Searching for the best lower bound from a fixed number of operators: one Al–H σ bond and one C–H σ bond of [H₃C···H···AlH₂]⁺ with H1 1.09 Å from C and 2.84 Å from Al

The reacting complex [H₃C···H···AlH₂]⁺, with H1 1.09 Å from C and 2.84 Å from Al, in a straight line. Bond lengths in Å: Al–H8 1.55. We keep 4 electrons in 4 localized RHF/6-31G* orbitals, and freeze the other 20. Filled in the mean field: 1 = σ(H1–C), 2 = σ(Al–H8). Empty: 3 = σ*(H1–C), 4 = σ*(Al–H8).

Let a_p and b_p remove an up and a down electron from orbital p, and E_pq = a_p†a_q + b_p†b_q. Then H = Σ h_pq E_pq + ½ Σ (pq|rs) (E_pq E_rs − δ_qr E_ps) is defined by these rounded integrals, with h_pq = h_qp and (pq|rs) = (qp|rs) = (rs|pq). Any others are set to zero. That can drop small repulsion integrals, apart from their mean field, which we add to h. With that and the rounding, this H is only a model of the active space. Energies are in millihartree.
h11 = −1786, h22 = −1560, h33 = −892, h44 = −995, h12 = −2, h13 = −56, h14 = −2, h23 = 1, h24 = 62, h34 = 5
(11|11) = 668, (11|22) = 143, (11|33) = 627, (11|44) = 152, (22|22) = 538, (22|33) = 139, (22|44) = 476, (33|33) = 640, (33|44) = 148, (44|44) = 461
(13|13) = 154, (24|24) = 119
(11|12) = −2, (11|13) = 22, (11|14) = −9, (11|23) = 3, (11|24) = 16, (11|34) = −4, (22|12) = −4, (22|13) = 17, (22|14) = 7, (22|23) = −5, (22|24) = −93, (33|12) = −2, (33|13) = 4, (33|14) = −9, (33|23) = 4, (33|24) = 15, (33|34) = −3, (44|12) = −2, (44|13) = 19, (44|14) = 7, (44|23) = −5, (44|24) = −98
(12|13) = 2, (12|24) = 3, (13|24) = 4, (13|34) = −3, (14|24) = −2, (24|34) = −3

E₀ is the lowest energy of this finite-basis H for 4 electrons with total spin 0. ⟨H⟩ is linear in the moments γ_pq = ⟨E_pq⟩ and Γ(pq|rs) = ⟨E_pq E_rs⟩ − δ_qr γ_ps, the spin-free one- and two-electron reduced density matrices (RDMs). As H is real, we can take the state to be real, with γ_pq = γ_qp and Γ(pq|rs) = Γ(rs|pq) = Γ(qp|sr). Minimizing ⟨H⟩ over all values of the moments that meet a chosen set of necessary conditions is a semidefinite program, and gives a lower bound (the variational 2-RDM method, or bootstrap).

Our operators are the excitations E_pq, the triplet excitations M_pq = √6 b_p†a_q, the singlet pairs S_pq = b_q a_p + b_p a_q, the triplet pairs T_pq = √6 a_q a_p, the hole pairs S† and T†, and c_p = √2 a_p and c†. The square roots only clear fractions. Averaging a state over all directions of its spin leaves γ and Γ unchanged, so we always do so, for trial states too. Then γ and Γ determine the averages of our operators' products. Normal ordering gives
⟨E_pq†E_rs⟩ = δ_pr γ_qs + Γ(qp|rs)
⟨M_pq†M_rs⟩ = 3δ_pr γ_qs − Γ(qp|rs) − 2Γ(qs|rp)
⟨S_pq†S_rs⟩ = Γ(pr|qs) + Γ(ps|qr)
⟨T_pq†T_rs⟩ = Γ(pr|qs) − Γ(ps|qr)
For holes, add 2δ_pq w_rs + 2δ_rs w_pq − δ_ps w_rq − δ_rq w_ps to each Γ(pq|rs), where w = δ − γ.

The N-representability conditions that we impose are:
- Sum rules, two for the number of electrons and one for the total spin: R = Σ γ_pp − 4, R_pq = Σ_r Γ(pq|rr) − 3γ_pq and V_pq = Σ_r Γ(pr|rq) are zero.
- Box bounds: 0 ≤ γ_pp ≤ 2, 0 ≤ Γ(pp|qq) ≤ 4, and any other γ is within ±1 and Γ within ±2.
- ⟨A†A⟩ ≥ 0 for each single operator A above.
- The square O†O has ⟨O†O⟩ ≥ 0 for every real combination O of the operators in a chosen basis, so that their moment matrix ⟨A†B⟩ is positive semidefinite. It has a block for each type of operator, and the constant 1 counts as type E. Complete blocks give the P (S, T), Q (S†, T†) and G (E, M) conditions.

This H is small enough to diagonalize, so we do that first. To make a trial state, we take the main kets of the exact lowest state, and optimize and round their amplitudes. This trial state, which we don't normalize, gives an upper bound. In its kets, pq creates the singlet pair a_p†b_q† + a_q†b_p†, and pp creates a_p†b_p†.
ψ = 100|11 22⟩ − 11|11 44⟩ − 9|22 33⟩ + |33 44⟩
Its energy is U ≈ −4940.332, and its correlation energy, counted from its first ket, is 26. The orbitals hold 1.98, 1.98, 0.02 and 0.02 electrons. By the gap we mean U minus the lower bound, and by a gain or loss a rise or fall of the lower bound. We also solve with complete blocks beforehand, and use that bound and E₀ to judge our progress and decide when to stop.

We start with these operators in the basis:
Complete blocks: S†, T†
The bound is then −4985.2.

We may add 9 operators, and want the smallest gap. We first choose them greedily. At each step we look for single operators or small groups that would rule out the current minimizer, and shortlist them, mainly by cheap estimates that use ψ. We try each candidate by solving again, and keep the one that raises the bound most per operator. Those that we show or work through are picked afterwards: the winner, and a sample that favours large gains and violations. Choices are made before rounding, and ties or very near ties are broken arbitrarily. Gains, losses and computed bounds follow from the rounded gaps, so a very small gain or loss shows as zero. Moments, matrix entries, weights and other diagnostics are each rounded from unrounded values, so they can disagree in the last digits, or show as zero when small. Numbers are computed in floating point unless they are called proved. Proved bounds are rounded outwards, and the windows between them come from the printed numbers, as do percentages. By the minimizer we mean the optimal moments, taken near their analytic centre if they aren't unique.

The dual solution is a certificate: it writes ⟨H⟩ as the bound plus nonnegative terms, such as weighted squares. A term's slack is its value in ψ, so the slacks add up to the gap and show where the bound, or ψ, falls short. In a tight certificate, an operator's square can therefore have a large weight only if the operator nearly annihilates ψ. A certificate's split into squares isn't unique, so squares that we quote in different places can come from different splits. If a square averages to −v at the minimizer, forcing it up to zero should raise the bound by about kv²/2, where k is its stiffness. A new operator often gains more than that, since it allows other squares too. One extra solve gives the stiffness of every square: 1/k = gᵀ(∇²Φ)⁻¹g, where g is the gradient of that average with respect to the independent moments, and Φ = −μ Σ log det is the interior-point solver's barrier, summed over the blocks and scalar inequalities, at the central path's point with μ = gap/200.

Step 1. The gap is 44.9. We try 23 candidates, and show 12.
Slack in each block or other part of the certificate, leaving out any that rounds to zero: box bounds 2.9, single operators 3.5, S† 35.0, T† 3.5.
(a) The minimizer has Γ(34|34) = −0.93 (0.00 in ψ; coefficient 0 in ⟨H⟩). For A = M34 and B = M43,
⟨A†A⟩ = 3γ44 − 2Γ(33|44) − Γ(34|43) = 0.03
⟨A†B⟩ = −3Γ(34|34) = 2.80, ⟨B†B⟩ = 3γ33 − 2Γ(33|44) − Γ(34|43) = 0
So O = A − B has ⟨O†O⟩ = −5.6, against 0.12 in ψ.
Adding M34 and M43 would give the enlarged matrix the lowest eigenvalue −2.8, whose eigenvector's square has stiffness 0.061, which suggests a gain of 0.2. They gain 0.1. The new minimizer satisfies this square mainly by moving Γ(34|34) from −0.93 to 0.
(b) The minimizer has Γ(24|33) = −0.19 (0.00 in ψ; coefficient 30 in ⟨H⟩) and Γ(23|34) = −0.16 (0.00 in ψ; coefficient 0 in ⟨H⟩). For A = M23 and B = M43,
⟨A†A⟩ = 3γ33 − 2Γ(22|33) − Γ(23|32) = 0.01
⟨A†B⟩ = −Γ(23|34) − 2Γ(24|33) = 0.54, ⟨B†B⟩ = 3γ33 − 2Γ(33|44) − Γ(34|43) = 0
So O = A − B has ⟨O†O⟩ = −1.1, against 0.05 in ψ.
Adding M23 and M43 would give eigenvalue −0.54 and stiffness 190, so we expect 28. They gain 23.3.
Gains from other candidates: E23 and E43 → 7.5; E24 and E33 → 9.0; E24 and E44 → 10.4; E33 and E34 → 1.3; E33 and E43 → 1.2; M24 and M33 → 13.6; M24 and M44 → 13.5; S23 and S34 → 17.7; S33 and S34 → 1.6; S33 and S44 → 0.1.
We keep M23 and M43. Since M43 takes an electron from the nearly empty σ*(H1–C), it nearly annihilates ψ, and its square averages to only 0.048 there. The new certificate has M43 in the square of M43 − 0.41 M23, with weight 91.

Step 2. The gap is 21.64. We try 22 candidates, and show 10.
Slack by part: single operators 2.7, M 4.3, S† 13.4, T† 1.2.
The off-diagonal moments that lower the minimizer's energy most, relative to ψ, are Γ(13|13) = −0.26 (−0.18 in ψ; coefficient 154 in ⟨H⟩), Γ(33|34) = 1.35 (0.00 in ψ; coefficient −6 in ⟨H⟩) and Γ(22|24) = 0.04 (0.00 in ψ; coefficient −186 in ⟨H⟩).
The minimizer has Γ(33|34) = 1.35 (0.00 in ψ; coefficient −6 in ⟨H⟩), Γ(34|34) = −1.91 (0.00 in ψ; coefficient 0 in ⟨H⟩), γ33 = 0.04, γ34 = 0.00, γ44 = 0.04, Γ(33|33) = 0.00 and Γ(34|43) = 0.02. For O = E34 + E43 − 0.9 E33,
⟨O†O⟩ = [γ44 + Γ(34|43)] + [γ33 + Γ(34|43)] + 0.81[γ33 + Γ(33|33)] + 2Γ(34|34) − 1.8[γ34 + Γ(33|34)] − 1.8Γ(33|34) = 0.06 + 0.06 + 0.03 − 3.82 − 2.43 − 2.43 = −8.53, against 0.07 in ψ.
Adding E33, E34 and E43 would give eigenvalue −3.0 and stiffness 5.0, so we expect 23, except that a gain can't exceed the gap. They gain 6.08.
Other candidates:
add | lowest eigenvector of the enlarged matrix | eigenvalue −v | eigenvector's square in ψ | k | kv²/2 | gain
E33, E43 | 0.7 E33 − 0.7 E43 | −1.3 | 0.02 | 43 | 36 | 5.98
E34, E44 | 0.7 E44 + 0.7 E34 | −1.3 | 0.04 | 42 | 35 | 5.96
M13 | 0.8 M43 + 0.6 M13 − 0.04 M23 | −0.13 | 0.048 | 85 | 0.72 | 0.96
M14 | 0.7 M43 − 0.7 M14 − 0.03 M23 | −0.17 | 0.025 | 80 | 1.2 | 1.07
M33 | 0.7 M43 + 0.7 M33 + … | −4.0 | 0.02 | 4.8 | 38 | 6.29
M34 | 0.7 M34 − 0.7 M43 + … | −5.7 | 0.06 | 0.60 | 10 | 2.31
M44 | 0.7 M43 − 0.7 M44 + … | −4.0 | 0.02 | 4.8 | 38 | 6.48
S33, S34 | 0.7 S33 − 0.7 S34 | −2.7 | 0.02 | 11 | 40 | 6.21
S34, S44 | 0.7 S44 + 0.7 S34 | −2.7 | 0.02 | 11 | 40 | 6.20
We keep M44, which flips the spin in σ*(Al–H8).

Step 3. The gap is 15.16. We try 23 candidates, and show 8.
Terms with most slack, taking at most one from each block: the square of M43 − 0.41 M23 + … with weight 91 has 4.3; the square of S11† − 0.28 S13† + 0.15 S33† − 0.08 S14† + … with weight 245 has 3.2; the square of M34 with weight 38 has 2.7.
Off the diagonal, the energy is lowered most by Γ(13|13) = −0.27 (−0.18 in ψ; coefficient 154 in ⟨H⟩), γ13 = 0.06 (0.00 in ψ; coefficient −112 in ⟨H⟩), Γ(24|24) = −0.27 (−0.22 in ψ; coefficient 119 in ⟨H⟩) and Γ(13|44) = −0.10 (0.00 in ψ; coefficient 38 in ⟨H⟩).
The minimizer has Γ(34|34) = −0.42 (0.00 in ψ; coefficient 0 in ⟨H⟩), γ33 = 0.04, γ44 = 0.04 and Γ(34|43) = 0.03. For O = E34 + E43,
⟨O†O⟩ = [γ44 + Γ(34|43)] + [γ33 + Γ(34|43)] + 2Γ(34|34) = 0.07 + 0.07 − 0.84 = −0.70, against 0.040 in ψ.
Adding E34 and E43 would give eigenvalue −0.36 and stiffness 0.28, so we expect 0.02. They gain 0.01. The new minimizer satisfies this square mainly by moving Γ(34|34) from −0.42 to −0.07.
Other candidates:
add | eigenvector | −v | in ψ | k | kv²/2 | gain
E13, E44 | 0.7 E13 + 0.7 E44 | −0.060 | 0.032 | 650 | 1.2 | 1.00
M13 | 0.7 M13 − 0.5 M44 + 0.5 M43 − 0.08 M23 | −0.19 | 0.033 | 230 | 4.2 | 2.17
M22 | 0.7 M22 − 0.7 M23 − 0.1 M44 + 0.05 M43 | −0.072 | 0.0004 | 480 | 1.2 | 0.52
M24 | 0.7 M43 + 0.7 M24 + 0.05 M44 + … | −0.48 | 0.058 | 13 | 1.5 | 0.54
M34 | 0.7 M34 − 0.7 M43 + … | −1.3 | 0.06 | 0.031 | 0.03 | 0.12
M41 | M43 + 0.2 M44 − 0.09 M41 + 0.08 M23 | −0.042 | 0.087 | 900 | 0.79 | 1.07
S22, S44 | S44 + 0.1 S22 | −0.064 | 0.0021 | 1900 | 3.9 | 4.76
We keep S22 and S44. To see why S44 and S22 go together, note that S44|11 44⟩ = S22|11 22⟩. These kets have amplitudes −11 and 100 in ψ, so they cancel in S44 + 0.11 S22. Its square averages to less than 0.00001 in ψ, against 0.048 for S44 alone. The new certificate has S22 in the square of S44 + 0.11 S22, with weight 113, and its cross terms with S22 supply 48 of the coefficient 119 of Γ(24|24) in ⟨H⟩.

In tables, O combines the new operators, and perhaps some already in the basis, so that its square has a negative average at the minimizer.

Steps 4 to 7, showing only what we keep:
step | gap | add | O | ⟨O†O⟩ | in ψ | gain
4 | 10.40 | M13 | M43 + 0.8 M13 | −0.25 | 0.078 | 1.98
5 | 8.42 | S24 | S24 − S44 − 0.1 S22 | −0.049 | 0.0004 | 1.23
6 | 7.19 | M41 | M23 − 0.1 M41 | −0.032 | 0.059 | 1.05
7 | 6.14 | M24 | M43 + 0.9 M24 | −1.1 | 0.11 | 0.63

With 9 operators added, the bound is −4945.84 and the gap is 5.51.

Later choices can make earlier ones redundant, so we next try swaps. We take out each of the added operators in turn, try up to 20 likely others in its place, and list the best of them. For up to seven rounds we make the best swap, unless it gains very little. After the first round, a table may show only the best swap and a random sample of the others.

Swap 1. The gap is 5.51.
Slack by part: single operators 0.1, M 3.2, S† 1.3, T† 0.9.
Terms with most slack: the square of M43 + 0.12 M13 + 0.11 M23 + … with weight 55 has 2.7; the square of S11† − 0.22 S13† − 0.13 S14† + 0.12 S33† + … with weight 233 has 1.0; the square of T12† + 0.36 T13† + 0.26 T23† − 0.18 T14† + … with weight 11 has 0.7.
take out | gap without it | put in | gap then
M13 | 7.47 | S14 | 6.24
M23 | 6.69 | M31 | 6.03
M24 | 6.14 | M33 | 5.52
M41 | 6.39 | M31 | 5.64
M43 | 14.28 | M34 | 7.59
M44 | 13.18 | M33 | 5.50
S22 | 11.53 | M31 | 11.03
S24 | 7.47 | M31 | 6.89
S44 | 12.15 | M31 | 11.77
These swaps would gain very little, if anything, so we stop.

A greedy search favours the blocks that it has already opened. So for each block that lacks more than 4 operators at the start, we also try filling it first, and using the others only once it stops gaining. In both stages we undo any last steps that gain little per operator. These are the operators picked, with the gap after each:
Block E first: E24 and E44 → 34.5; E42 → 22.99; E34 → 16.09; E13 → 13.98; E31 → 12.03; E43 → 11.19; E33 → 10.51; E14 → 10.30.
Block M first: M23 and M43 → 21.64; M44 → 15.16; M13 → 12.99; M31 → 12.39; M24 → 11.79; M21 → 11.37; M34 → 11.12; M42 → 10.95.
Block S first: S24 and S44 → 22.42; S34 → 15.26; S22 → 9.57; S14 → 7.62; S33 → 6.74; S11 → 3.47; S23 → 3.17; S12 → 3.01.
Block T first: we find no operator or small group in it that is worth adding.
We also try a beam search, with a tighter shortlist. It extends each basis by only its most promising candidates, and keeps the best four such bases of each size, counting those with equal gaps as one. It picks these, with the gap after each: S24 and S44 → 22.42; S34 → 15.26; S22 → 9.57; S14 → 7.62; S33 → 6.74; S11 → 3.47; E13 and E42 → 2.450.

We can also work downwards, by completing blocks and then repeatedly dropping the new operators that the certificate needs least, until few enough are left:
blocks completed | new operators | gap with them all | left after pruning | gap
E | 17 | 0.347 | 1, E11, E13, E22, E24, E31, E41, E42, E44 | 8.94
S | 10 | 2.963 | S11, S12, S13, S22, S23, S24, S33, S34, S44 | 3.03
all | 57 | 0.066 | 1, E13, E22, E24, E31, E44, M24, M42, S33 | 13.00
We also try completing block M, but even that doesn't beat the greedy choice, so we don't prune it.

The best choice that we kept is E13, E42, S11, S14, S22, S24, S33, S34 and S44, with a gap of 2.450 against the greedy 5.51. It has 3 operators in common with the greedy choice.

Completing every block, which gives all of P, Q and G, would leave a gap of 0.066. Adding the T1 and T2 conditions as well, ⟨O†O + OO†⟩ ≥ 0 for every cubic O, would leave 0.063.

For a proof in whole numbers, we take the conditions that we chose, and leave out operators or split blocks wherever that loses little. We then search for whole numbers near their sum-of-squares certificate for 40⟨H⟩, by lattice reduction and simulated annealing, having found nothing good enough for 10⟨H⟩ or 20⟨H⟩. Each Gram matrix Z below is given by its lower triangle. It is positive semidefinite, since in Gaussian elimination every pivot is positive, and so Σ Z_AB ⟨A†B⟩ ≥ 0.

E13: 1588
E42: 132 11
Pivots: 1588, 0.03

S44: 8959
S33: −1 8015
S24: −2029 2 712
S34: 60 0 −246 438
S14: 380 −63 −251 300 289
S22: 1009 −3 −223 −2 37 114
S11: −6 738 0 2 −6 −1 68
Pivots: 8959, 8015, 252, 224, 70, 0.18, 0.005

S13†: 11306
S11†: 360 8299
S24†: 0 0 3065
S22†: 0 1 −1941 1456
S12†: 20 −75 440 −115 737
S23†: −75 40 60 −180 260 670
S14†: −20 66 136 23 16 80 203
S33†: 0 802 −2 3 0 0 3 78
S44†: 0 6 −235 181 −40 −60 0 1 25
S34†: 0 −2 6 2 14 −4 0 0 0 1
Pivots: 11306, 8288, 3065, 227, 555, 353, 22, 0.13, 0.06, 0.11

T24†: 3943
T13†: 0 898
T12†: −196 58 254
T14†: 138 −20 16 178
T23†: 60 98 40 −80 63
T34†: −2 4 14 0 4 1
Pivots: 3943, 898, 241, 170, 4.8, 0.02

Single squares, with |O|² = O†O: 5752|M44|²
Sum rules: −23562 R − 518 R11 − 206 R12 + 920 R13 − 712 R14 + 5247 R22 + 84 R23 + 1216 R24 − 448 R33 − 240 R34 + 5928 R44 − 2856 V11 + 346 V12 − 600 V13 − 248 V14 + 2373 V22 + 236 V23 − 2980 V33 + 2542 V44
Subtract the averages of all these from 40⟨H⟩. For example, these coefficients of 40⟨H⟩ split as follows:
γ12: −160 = 638 (S†) − 1416 (T†) + 618 (sum rules)
γ13: −4480 = −1960 (S†) + 240 (T†) − 2760 (sum rules)
γ14: −160 = −1144 (S†) − 1152 (T†) + 2136 (sum rules)
γ23: 80 = 668 (S†) − 336 (T†) − 252 (sum rules)
Γ(13|13): 6160 = 2952 (S) + 3208 (S†)
Γ(24|24): 4760 = 4036 (S) + 724 (S†)
The remainder is −197666 − 32γ22 + 125γ33 + 25γ44 + 13842Γ(11|33) + 28Γ(22|33) + 145Γ(22|44) + 42Γ(33|33) + 38Γ(44|44), which by the box bounds is at least −197730.
So E₀ ≥ −197730/40. The computed bound was −4942.782, so this shorter proof gives up 0.468.

With the trial state, we have proved −4943.250 ≤ E₀ ≤ −4940.331, a window of 2.919, or 11% of ψ's correlation energy. Our earlier diagonalization gave E₀ ≈ −4940.395, so the lower bound is off by 2.855 and the upper by 0.064.